Choosing among the T1 and T2′ conditions

Example 1: BAs⁻ at 1.54 Å (doublet), in cc-pVDZ

BAs⁻, with its nuclei 1.54 Å apart along z. We keep 9 electrons in 26 localized ROHF/cc-pVDZ orbitals of the doublet, and freeze 30 core electrons. Filled in Hartree–Fock: 1 = σ(B–As), 2 = πx(B–As), 3 = πy(B–As), 4 = sp(As). Half filled: 5 = sp(B). Empty: 6 = σ*(B–As), 7 = πx*(B–As), 8 = πy*(B–As). Outer (empty, and beyond the valence shells): 9–17 = s, px, py, pz, dxy, dyz, dz², dxz, dx²−y² on B; 18–26 = s, px, py, pz, dxy, dyz, dz², dxz, dx²−y² on As.

H is the Hamiltonian in these orbitals, defined by its integrals rounded to doubles, and E₀ is its lowest doublet energy, in this finite basis and not the continuum. Energies are in millihartree, measured from the Hartree–Fock energy, rounded to −2258.71973 hartree. Hartree–Fock means the solution that our iterations reach, which need not be the lowest. Bounds are proved, rounding errors included, and other numbers are only computed. The bounds are rounded outwards, and the windows between them come from the printed numbers. A solve can stop short of its optimum, usually by under 0.1 millihartree, so two solves of the same program can differ slightly.

A lower bound L comes from a semidefinite program that writes H − L as a sum of squares, plus terms that vanish at this electron number and spin. The P, Q and G conditions supply the squares O†O in which O is a sum of terms a_p a_q (P), of terms a†_p a†_q (Q), or of terms a†_p a_q and a constant (G). The T2′ condition supplies (C + u)†(C + u) + (C + v)(C + v)†, whose three-body parts cancel. Here C is a sum of cubic terms a†_p a_q a_r, and u and v are sums of single annihilators. The T1 condition supplies C†C + CC† with C a sum of terms a_p a_q a_r. We take the state with S_z = S, and call cubic terms doublet or quartet as they change S_z by ½ or 3/2. The quartet part of T2′ has no u or v, so it is plain T2. The dual program minimizes the energy over one- and two-electron density matrices that give the vanishing terms a zero mean and no allowed square a negative one. No real state need have these relaxed density matrices. A square's mean is a quadratic form in its coefficients, so each condition says that this form's matrix has no negative eigenvalue. To write it, we normal-order the terms with respect to Hartree–Fock, and count distinct products of spin-orbital operators as orthonormal.

An upper bound comes from a trial state, for which we try two or more choices of orbitals and starting point, suggested by a rough solve with the whole T2′ doublet, and keep the most promising. Apart from the bound, we compute the state's second-order perturbation correction, from a random sample of its terms if there are too many to sum.

A selected-CI trial state of about 2 million determinants in natural orbitals gives E₀ ≤ −195.2, and second-order perturbation theory would lower its energy by 0.24. P, Q and G give E₀ ≥ −245.0, so the window between the bounds is 49.8 wide.

P, Q, G and the whole T2′ doublet give E₀ ≥ −197.7, a window of 2.5. All of T1 and the T2 quartet add less than 0.1 to that.

In full, the cubic conditions have 16900 rows (T1 doublet), 5200 rows (T1 quartet), 52052 rows (T2′ doublet) and 16900 rows (T2 quartet), one for each independent cubic term. We now start again without them, and add only some at a time, chosen by where their three orbital indices lie. Each round tries several additions, and keeps the one that gains most per new row. We stop after nine rounds, or sooner if we have fewer than four additions to try, or if what is left to gain is under 3% of the rise from our first bound to the whole T2′ doublet's. The sets of orbitals are these.
set | what it holds | orbitals
occupied | the filled and half-filled orbitals | 1–5
π | the π bonds and antibonds | 2, 3, 7, 8
valence | the valence orbitals | 1–8

Before trying a change, we find the lowest and the fifth-lowest eigenvalue of the enlarged matrix at the present relaxed density matrices, in thousandths. A negative eigenvalue is a violation, and any above −0.05 is shown as 0.

For each cubic condition we consider all its rows, those with a repeated index, and those with at least one, two or three indices in each set. A round's candidates are the ones that would add at least 20 rows and at least 25% to our cubic rows, with only one of each size for each condition. If there are more than nine, we make a quick estimate of the lowest eigenvalue with each, and try the six with the lowest ratio of that to √(new rows), and three others at random.

Round 1. We try 9 of the 42 candidates.
addition | new rows | lowest eigenvalue | fifth
(a) T1 doublet, at least two indices in the occupied set | 1570 | −11.5 | −5.9
(b) T1 doublet, at least one index in the occupied set | 8080 | −12.8 | −8.1
(c) T1 doublet, all three indices in the π set | 48 | −2.9 | 0
(d) T1 doublet, all three indices in the valence set | 448 | −11.8 | −5.5
(e) T1 quartet, at least one index in the valence set | 3568 | −5.1 | −3.0
(f) T2′ doublet, all three indices in the valence set | 1472 | −19.7 | −15.7
(g) T2 quartet, all three indices in the occupied set | 100 | −13.2 | −2.9
(h) T2 quartet, at least two indices in the π set | 1016 | −17.0 | −6.7
(i) T2 quartet, all three indices in the valence set | 448 | −15.4 | −6.6
Gains (here and below, from the unrounded bounds), largest first: (f) 2.6, (b) 1.1, (i) 0.63, (h) 0.62, (a) 0.54, (d) 0.42, (g) 0.17, (e) 0.13, (c) 0.02.
We add (f), which gives E₀ ≥ −242.5, a window of 47.3.

Round 2, with 1472 rows of T2′ doublet. We try 9 of the 32 candidates.
addition | new rows | lowest eigenvalue | fifth
(a) T1 doublet, at least two indices in the occupied set | 1570 | −0.9 | 0
(b) T1 quartet, at least one index in the π set | 2120 | −2.4 | −0.6
(c) T2′ doublet, at least one index in the occupied set | 23310 | −31.2 | −22.2
(d) T2′ doublet, at least two indices in the π set | 2520 | −10.5 | −4.0
(e) T2′ doublet, at least two indices in the valence set | 10224 | −20.4 | −12.7
(f) T2′ doublet, at least one index in the valence set | 33408 | −31.9 | −23.2
(g) T2 quartet, at least two indices in the occupied set | 1570 | −3.4 | −1.1
(h) T2 quartet, at least two indices in the π set | 1016 | −5.2 | −1.9
(i) T2 quartet, all three indices in the valence set | 448 | −4.2 | 0
Gains, largest first: (f) 44.1, (c) 41.6, (e) 33.3, (d) 3.2, (h) 0.11, (g) 0.09, (i) 0.03, (b) 0.02, (a) 0.00.
We add (e), which gives E₀ ≥ −209.2, a window of 14.0.

Round 3, with 11696 rows of T2′ doublet. We try 9 of the 17 candidates.
addition | new rows | lowest eigenvalue | fifth
(a) T1 doublet, in full | 16900 | −0.8 | −0.4
(b) T1 quartet, at least one index in the valence set | 3568 | 0 | 0
(c) T2′ doublet, at least one index in the occupied set | 14490 | −5.9 | −5.1
(d) T2′ doublet, at least one index in the π set | 11592 | −3.9 | −2.4
(e) T2′ doublet, at least one index in the valence set | 23184 | −6.2 | −5.5
(f) T2′ doublet, a repeated index | 3636 | −3.3 | −1.9
(g) T2′ doublet, in full | 40356 | −7.3 | −6.3
(h) T2 quartet, at least one index in the occupied set | 8080 | −0.2 | −0.1
(i) T2 quartet, in full | 16900 | −0.3 | −0.2
Gains, largest first: (g) 11.5, (e) 10.8, (c) 9.5, (d) 5.5, (f) 4.1, (a) 0.02, (b) 0.00, (h) 0.00, (i) 0.00.
We add (f), which gives E₀ ≥ −205.0, a window of 9.8.

Round 4, with 15332 rows of T2′ doublet. We try 9 of the 13 candidates.
addition | new rows | lowest eigenvalue | fifth
(a) T1 doublet, at least one index in the occupied set | 8080 | 0 | 0
(b) T1 doublet, at least one index in the π set | 6736 | 0 | 0
(c) T1 doublet, in full | 16900 | −0.6 | −0.3
(d) T2′ doublet, at least one index in the occupied set | 13770 | −3.9 | −2.3
(e) T2′ doublet, at least one index in the π set | 11016 | −2.6 | −1.5
(f) T2′ doublet, at least one index in the valence set | 22032 | −4.0 | −2.5
(g) T2′ doublet, in full | 36720 | −4.8 | −3.0
(h) T2 quartet, at least one index in the π set | 6736 | 0 | 0
(i) T2 quartet, in full | 16900 | −0.1 | −0.1
Gains, largest first: (g) 7.3, (f) 7.0, (d) 6.1, (e) 4.0, (a) 0.00, (b) 0.00, (c) 0.00, (h) 0.00, (i) 0.00.
We add (d), which gives E₀ ≥ −198.9, a window of 3.7.

Example 2: BC at 2.40 Å (quartet), in 6-31G

The definitions and methods carry over from above, with every symbol now referring to this example.

BC, with its nuclei 2.40 Å apart along z. We keep 7 electrons in 16 localized ROHF/6-31G orbitals of the quartet, and freeze 4 core electrons. Filled in Hartree–Fock: 1 = s(B), 2 = s(C). Half filled: 3 = σ(B–C), 4 = px(C), 5 = py(C). Empty: 6 = px(B), 7 = py(B), 8 = σ*(B–C). Outer (empty, and beyond the valence shells): 9–12 = s, px, py, pz on B; 13–16 = s, px, py, pz on C.

H is the Hamiltonian in these orbitals, defined by its integrals rounded to doubles, and E₀ is its lowest quartet energy, in this finite basis and not the continuum. Energies are in millihartree, measured from the Hartree–Fock energy, rounded to −62.21731 hartree.

A selected-CI trial state of about 80,000 determinants in localized orbitals gives E₀ ≤ −115.4, and second-order perturbation theory would lower its energy by less than 0.01. P, Q and G give E₀ ≥ −141.9, so the window between the bounds is 26.5 wide.

P, Q, G and the whole T2′ doublet give E₀ ≥ −118.0, a window of 2.6. All of T1 and the T2 quartet add less than 0.1 to that.

In full, the cubic conditions have 3840 rows (T1 doublet), 1120 rows (T1 quartet), 12032 rows (T2′ doublet) and 3840 rows (T2 quartet), one for each independent cubic term. The sets of orbitals are these.
set | what it holds | orbitals
occupied | the filled and half-filled orbitals | 1–5
valence | the valence orbitals | 1–8
B | the orbitals that involve B | 1, 3, 6–12
correlated | the half-filled orbitals and those whose occupation changes most in the trial state | 3–8

Round 1. We try 9 of the 55 candidates.
addition | new rows | lowest eigenvalue | fifth
(a) T1 doublet, all three indices in the valence set | 448 | −29.1 | −12.2
(b) T1 doublet, at least two indices in the valence set | 1920 | −30.0 | −13.8
(c) T1 doublet, all three indices in the B set | 648 | −18.9 | −1.2
(d) T1 doublet, at least two indices in the correlated set | 1200 | −29.7 | −8.2
(e) T1 quartet, at least one index in the valence set | 1008 | −7.8 | −2.1
(f) T2′ doublet, at least two indices in the occupied set | 2770 | −41.6 | −19.8
(g) T2′ doublet, all three indices in the valence set | 1472 | −43.6 | −31.4
(h) T2′ doublet, at least one index in the valence set | 10560 | −49.5 | −35.3
(i) T2 quartet, at least one index in the occupied set | 2630 | −11.4 | −8.7
Gains (here and below, from the unrounded bounds), largest first: (h) 23.7, (g) 9.3, (f) 8.7, (b) 5.2, (a) 3.3, (i) 2.7, (d) 2.0, (c) 0.44, (e) 0.27.
We add (a), which gives E₀ ≥ −138.6, a window of 23.2.

Round 2, with 448 rows of T1 doublet. We try 9 of the 49 candidates.
addition | new rows | lowest eigenvalue | fifth
(a) T1 doublet, at least two indices in the correlated set | 816 | −2.4 | −2.2
(b) T1 quartet, at least one index in the occupied set | 790 | −1.7 | −0.2
(c) T1 quartet, at least one index in the correlated set | 880 | −1.8 | −1.0
(d) T2′ doublet, at least two indices in the occupied set | 2770 | −19.4 | −10.9
(e) T2′ doublet, at least one index in the occupied set | 8160 | −33.1 | −18.6
(f) T2′ doublet, all three indices in the valence set | 1472 | −25.8 | −14.4
(g) T2′ doublet, at least two indices in the valence set | 6016 | −31.5 | −20.1
(h) T2′ doublet, at least two indices in the correlated set | 3792 | −20.8 | −6.3
(i) T2′ doublet, a repeated index | 1952 | −16.9 | −9.1
Gains, largest first: (e) 18.8, (g) 16.7, (f) 6.0, (d) 5.8, (h) 4.7, (i) 3.3, (a) 1.2, (c) 0.02, (b) 0.01.
We add (f), which gives E₀ ≥ −132.6, a window of 17.2.

Round 3, with 448 rows of T1 doublet and 1472 rows of T2′ doublet. We try 9 of the 39 candidates.
addition | new rows | lowest eigenvalue | fifth
(a) T1 doublet, at least one index in the correlated set | 2496 | −3.2 | −2.7
(b) T2′ doublet, at least two indices in the occupied set | 1760 | −4.7 | −3.6
(c) T2′ doublet, at least one index in the occupied set | 6760 | −10.4 | −7.4
(d) T2′ doublet, at least two indices in the valence set | 4544 | −9.1 | −7.2
(e) T2′ doublet, at least one index in the valence set | 9088 | −11.2 | −8.1
(f) T2′ doublet, all three indices in the B set | 1756 | −6.5 | −2.3
(g) T2′ doublet, at least two indices in the B set | 6136 | −9.2 | −4.3
(h) T2 quartet, at least one index in the occupied set | 2630 | −2.9 | −1.1
(i) T2 quartet, at least one index in the valence set | 3392 | −3.0 | −1.5
Gains, largest first: (e) 14.5, (c) 13.1, (d) 10.6, (g) 7.1, (b) 5.3, (f) 3.9, (i) 1.7, (h) 0.96, (a) 0.52.
We add (b), which gives E₀ ≥ −127.2, a window of 11.8.

Round 4, with 448 rows of T1 doublet and 3232 rows of T2′ doublet. We try 9 of the 28 candidates.
addition | new rows | lowest eigenvalue | fifth
(a) T1 doublet, at least one index in the occupied set | 2200 | −1.3 | −0.6
(b) T1 doublet, at least one index in the B set | 3116 | −0.8 | −0.2
(c) T2′ doublet, at least one index in the occupied set | 5000 | −5.4 | −3.3
(d) T2′ doublet, at least two indices in the valence set | 2784 | −4.5 | −3.0
(e) T2′ doublet, all three indices in the B set | 1620 | −4.4 | −1.8
(f) T2′ doublet, at least two indices in the B set | 5432 | −5.5 | −2.8
(g) T2′ doublet, at least one index in the B set | 8204 | −6.0 | −4.0
(h) T2′ doublet, at least two indices in the correlated set | 1920 | −3.3 | −1.8
(i) T2′ doublet, a repeated index | 1168 | −2.7 | −1.6
Gains, largest first: (g) 8.7, (c) 7.7, (f) 6.0, (d) 5.3, (e) 3.7, (i) 3.3, (h) 3.0, (a) 0.06, (b) 0.00.
We add (i), which gives E₀ ≥ −123.9, a window of 8.5.

Round 5, with 448 rows of T1 doublet and 4400 rows of T2′ doublet. We try 9 of the 23 candidates.
addition | new rows | lowest eigenvalue | fifth
(a) T1 doublet, at least two indices in the valence set | 1472 | −0.3 | −0.2
(b) T1 doublet, at least one index in the valence set | 2944 | −1.0 | −0.7
(c) T2′ doublet, at least one index in the occupied set | 4680 | −2.8 | −2.0
(d) T2′ doublet, at least two indices in the valence set | 2592 | −2.9 | −1.8
(e) T2′ doublet, at least one index in the valence set | 6624 | −3.5 | −2.3
(f) T2′ doublet, at least two indices in the B set | 4752 | −2.9 | −1.7
(g) T2′ doublet, at least two indices in the correlated set | 1728 | −1.9 | −1.2
(h) T2′ doublet, at least one index in the correlated set | 5616 | −3.3 | −2.2
(i) T2 quartet, at least two indices in the valence set | 1920 | −0.4 | −0.2
Gains, largest first: (e) 5.9, (h) 5.6, (c) 5.2, (d) 4.8, (f) 3.5, (g) 2.6, (i) 0.01, (a) 0.00, (b) 0.00.
We add (d), which gives E₀ ≥ −119.2, a window of 3.8.

Round 6, with 448 rows of T1 doublet and 6992 rows of T2′ doublet. We try 9 of the 19 candidates.
addition | new rows | lowest eigenvalue | fifth
(a) T1 doublet, at least one index in the valence set | 2944 | −0.3 | −0.1
(b) T1 doublet, at least one index in the correlated set | 2496 | −0.2 | 0
(c) T1 doublet, in full | 3392 | −0.4 | −0.2
(d) T2′ doublet, at least one index in the occupied set | 2520 | −0.8 | −0.5
(e) T2′ doublet, at least one index in the valence set | 4032 | −1.0 | −0.5
(f) T2′ doublet, at least two indices in the B set | 2808 | −0.7 | −0.3
(g) T2′ doublet, at least one index in the correlated set | 3024 | −0.9 | −0.4
(h) T2′ doublet, in full | 5040 | −1.0 | −0.5
(i) T2 quartet, at least one index in the B set | 3546 | 0 | 0
Gains, largest first: (h) 1.2, (e) 1.1, (d) 0.85, (g) 0.81, (f) 0.55, (a) 0.00, (b) 0.00, (c) 0.00, (i) 0.00.
We add (d), which gives E₀ ≥ −118.3, a window of 2.9.

Example 3: H₂B···H···CH₃ with H1 1.28 Å from B and 1.48 Å from C (doublet), in 6-31G

The definitions and methods carry over from above, with every symbol now referring to this example.

The reacting complex H₂B···H···CH₃, with H1 1.28 Å from B and 1.48 Å from C, in a straight line. Its nuclei are fixed at these points, in Å:
H1 0 −0.252 0
B 0 −1.532 0
H3 1.008 −2.114 0
H4 −1.008 −2.114 0
C 0 1.228 0
H6 −1.02 1.589 0
H7 0.51 1.589 −0.884
H8 0.51 1.589 0.884
We keep 13 electrons in 28 localized ROHF/6-31G orbitals of the doublet, and freeze 4 core electrons. Filled in Hartree–Fock: 1 = σ(B–H1–C), 2 = σ(B–H3), 3 = σ(B–H4), 4 = σ(C–H6), 5 = σ(C–H7), 6 = σ(C–H8). Half filled: 7 = sp(B) − sp(C). Empty: 8 = σ*(H1–B), 9 = pz(B), 10 = σ*(B–H3), 11 = σ*(B–H4), 12 = σ*(C–H6), 13 = σ*(C–H7), 14 = σ*(C–H8). Outer (empty, and beyond the valence shells): 15 = s on H1; 16–19 = s, px, py, pz on B; 20 = s on H3; 21 = s on H4; 22–25 = s, px, py, pz on C; 26 = s on H6; 27 = s on H7; 28 = s on H8.

H is the Hamiltonian in these orbitals, defined by its integrals rounded to doubles, and E₀ is its lowest doublet energy, in this finite basis and not the continuum. Energies are in millihartree, measured from the Hartree–Fock energy, rounded to −65.86926 hartree.

A selected-CI trial state of about 1.7 million determinants in localized orbitals gives E₀ ≤ −183.2, and second-order perturbation theory would lower its energy by 0.61. P and G alone give E₀ ≥ −239.7, so the window between the bounds is 56.5 wide.

P, Q, G and the whole T2′ doublet give E₀ ≥ −185.1, a window of 1.9. All of T1 and the T2 quartet add less than 0.1 to that.

In full, the cubic conditions have 21168 rows (T1 doublet), 6552 rows (T1 quartet), 65072 rows (T2′ doublet) and 21168 rows (T2 quartet), one for each independent cubic term. The sets of orbitals are these.
set | what it holds | orbitals
occupied | the filled and half-filled orbitals | 1–7
valence | the valence orbitals | 1–14
C | the orbitals that involve C | 1, 4–7, 12–14, 22–25
correlated | the half-filled orbitals and those whose occupation changes most in the trial state | 1–8

We also try Q in every round until we add it.

Round 1. We try Q and 9 of the 55 candidates.
addition | new rows | lowest eigenvalue | fifth
(a) Q, in full | 1540 | −36.0 | −2.5
(b) T1 doublet, all three indices in the valence set | 2548 | −32.0 | −28.6
(c) T1 doublet, all three indices in the C set | 1584 | −30.5 | −29.8
(d) T1 doublet, all three indices in the correlated set | 448 | −16.2 | −6.3
(e) T1 doublet, a repeated index | 1512 | −32.3 | −31.5
(f) T1 quartet, all three indices in the correlated set | 112 | −6.6 | 0
(g) T2′ doublet, all three indices in the valence set | 8036 | −49.3 | −43.7
(h) T2′ doublet, at least one index in the valence set | 57036 | −56.8 | −50.3
(i) T2′ doublet, all three indices in the correlated set | 1472 | −26.6 | −20.8
(j) T2 quartet, at least two indices in the C set | 8304 | −10.4 | −9.4
Gains (here and below, from the unrounded bounds), largest first: (h) 54.4, (g) 23.3, (j) 9.1, (b) 8.6, (a) 8.1, (e) 5.4, (c) 5.0, (i) 2.3, (d) 0.91, (f) 0.18.
We add (a), which gives E₀ ≥ −231.6, a window of 48.4.

Round 2, with 1540 rows of Q. We try 9 of the 55 candidates.
addition | new rows | lowest eigenvalue | fifth
(a) T1 doublet, at least two indices in the valence set | 10584 | −9.7 | −8.5
(b) T1 quartet, all three indices in the occupied set | 70 | 0 | 0
(c) T1 quartet, at least two indices in the occupied set | 952 | −8.2 | −2.9
(d) T1 quartet, all three indices in the valence set | 728 | −8.4 | −3.5
(e) T1 quartet, all three indices in the C set | 440 | −3.3 | −2.1
(f) T1 quartet, all three indices in the correlated set | 112 | −7.4 | 0
(g) T2′ doublet, all three indices in the valence set | 8036 | −24.7 | −18.6
(h) T2′ doublet, all three indices in the C set | 5040 | −18.0 | −12.2
(i) T2′ doublet, all three indices in the correlated set | 1472 | −9.2 | −6.8
Gains, largest first: (g) 17.9, (h) 12.7, (a) 7.7, (i) 1.3, (c) 0.59, (d) 0.55, (e) 0.21, (f) 0.19, (b) 0.00.
We add (h), which gives E₀ ≥ −218.9, a window of 35.7.

Round 3, with 1540 rows of Q and 5040 rows of T2′ doublet. We try 9 of the 42 candidates.
addition | new rows | lowest eigenvalue | fifth
(a) T1 doublet, all three indices in the valence set | 2548 | −7.0 | −5.1
(b) T1 doublet, a repeated index | 1512 | −2.3 | −1.1
(c) T1 quartet, at least two indices in the valence set | 3276 | −10.1 | −3.0
(d) T1 quartet, at least one index in the valence set | 5824 | −10.2 | −3.2
(e) T2′ doublet, at least two indices in the occupied set | 8204 | −17.5 | −12.2
(f) T2′ doublet, all three indices in the valence set | 6564 | −23.8 | −16.3
(g) T2′ doublet, at least two indices in the valence set | 28792 | −28.0 | −20.7
(h) T2′ doublet, at least two indices in the correlated set | 10942 | −18.0 | −14.2
(i) T2′ doublet, a repeated index | 5024 | −15.8 | −9.8
Gains, largest first: (g) 28.8, (h) 21.9, (e) 19.2, (i) 14.0, (f) 13.8, (a) 1.5, (d) 0.65, (c) 0.62, (b) 0.14.
We add (i), which gives E₀ ≥ −204.9, a window of 21.7.

Round 4, with 1540 rows of Q and 10064 rows of T2′ doublet. We try 9 of the 37 candidates.
addition | new rows | lowest eigenvalue | fifth
(a) T1 doublet, at least two indices in the correlated set | 4128 | −1.8 | −0.8
(b) T1 quartet, at least one index in the correlated set | 4272 | −1.8 | −0.1
(c) T2′ doublet, at least two indices in the occupied set | 7128 | −7.6 | −4.9
(d) T2′ doublet, at least one index in the occupied set | 31698 | −12.3 | −9.4
(e) T2′ doublet, all three indices in the valence set | 5544 | −7.1 | −5.6
(f) T2′ doublet, at least two indices in the valence set | 26460 | −11.0 | −8.4
(g) T2′ doublet, at least one index in the C set | 44928 | −10.1 | −7.0
(h) T2′ doublet, at least two indices in the correlated set | 9648 | −7.8 | −6.4
(i) T2′ doublet, at least one index in the correlated set | 35118 | −12.4 | −9.5
Gains, largest first: (i) 19.5, (d) 19.3, (f) 18.1, (g) 15.6, (h) 14.2, (c) 12.0, (e) 8.7, (a) 0.07, (b) 0.02.
We add (c), which gives E₀ ≥ −192.9, a window of 9.7.

Round 5, with 1540 rows of Q and 17192 rows of T2′ doublet. We try 9 of the 24 candidates.
addition | new rows | lowest eigenvalue | fifth
(a) T1 doublet, at least two indices in the valence set | 10584 | −1.3 | −0.2
(b) T2′ doublet, at least one index in the occupied set | 24570 | −3.7 | −2.7
(c) T2′ doublet, at least two indices in the valence set | 19332 | −3.3 | −2.3
(d) T2′ doublet, at least one index in the valence set | 41400 | −4.5 | −3.2
(e) T2′ doublet, at least two indices in the C set | 14868 | −1.5 | −1.1
(f) T2′ doublet, at least one index in the correlated set | 27990 | −4.2 | −2.9
(g) T2′ doublet, in full | 47880 | −4.6 | −3.2
(h) T2 quartet, at least one index in the occupied set | 12348 | −1.9 | −0.6
(i) T2 quartet, at least two indices in the valence set | 10584 | −2.0 | −0.6
Gains, largest first: (d) 7.7, (g) 7.7, (f) 7.5, (b) 7.3, (c) 6.1, (e) 2.9, (h) 0.09, (i) 0.08, (a) 0.00.
We add (c), which gives E₀ ≥ −186.8, a window of 3.6.

Round 6, with 1540 rows of Q and 36524 rows of T2′ doublet. We try 9 of the 17 candidates.
addition | new rows | lowest eigenvalue | fifth
(a) T1 doublet, at least one index in the valence set | 18620 | −0.2 | −0.1
(b) T1 doublet, in full | 21168 | −0.3 | −0.2
(c) T2′ doublet, at least one index in the occupied set | 10926 | −0.9 | −0.6
(d) T2′ doublet, at least one index in the valence set | 22068 | −1.0 | −0.7
(e) T2′ doublet, at least one index in the correlated set | 12564 | −0.9 | −0.6
(f) T2′ doublet, in full | 28548 | −1.0 | −0.7
(g) T2 quartet, at least one index in the occupied set | 12348 | −0.1 | 0
(h) T2 quartet, at least one index in the C set | 17328 | −0.1 | 0
(i) T2 quartet, in full | 21168 | −0.1 | 0
Gains, largest first: (d) 1.6, (f) 1.6, (e) 1.5, (c) 1.4, (a) 0.00, (b) 0.00, (g) 0.00, (h) 0.00, (i) 0.00.
We add (c), which gives E₀ ≥ −185.3, a window of 2.1.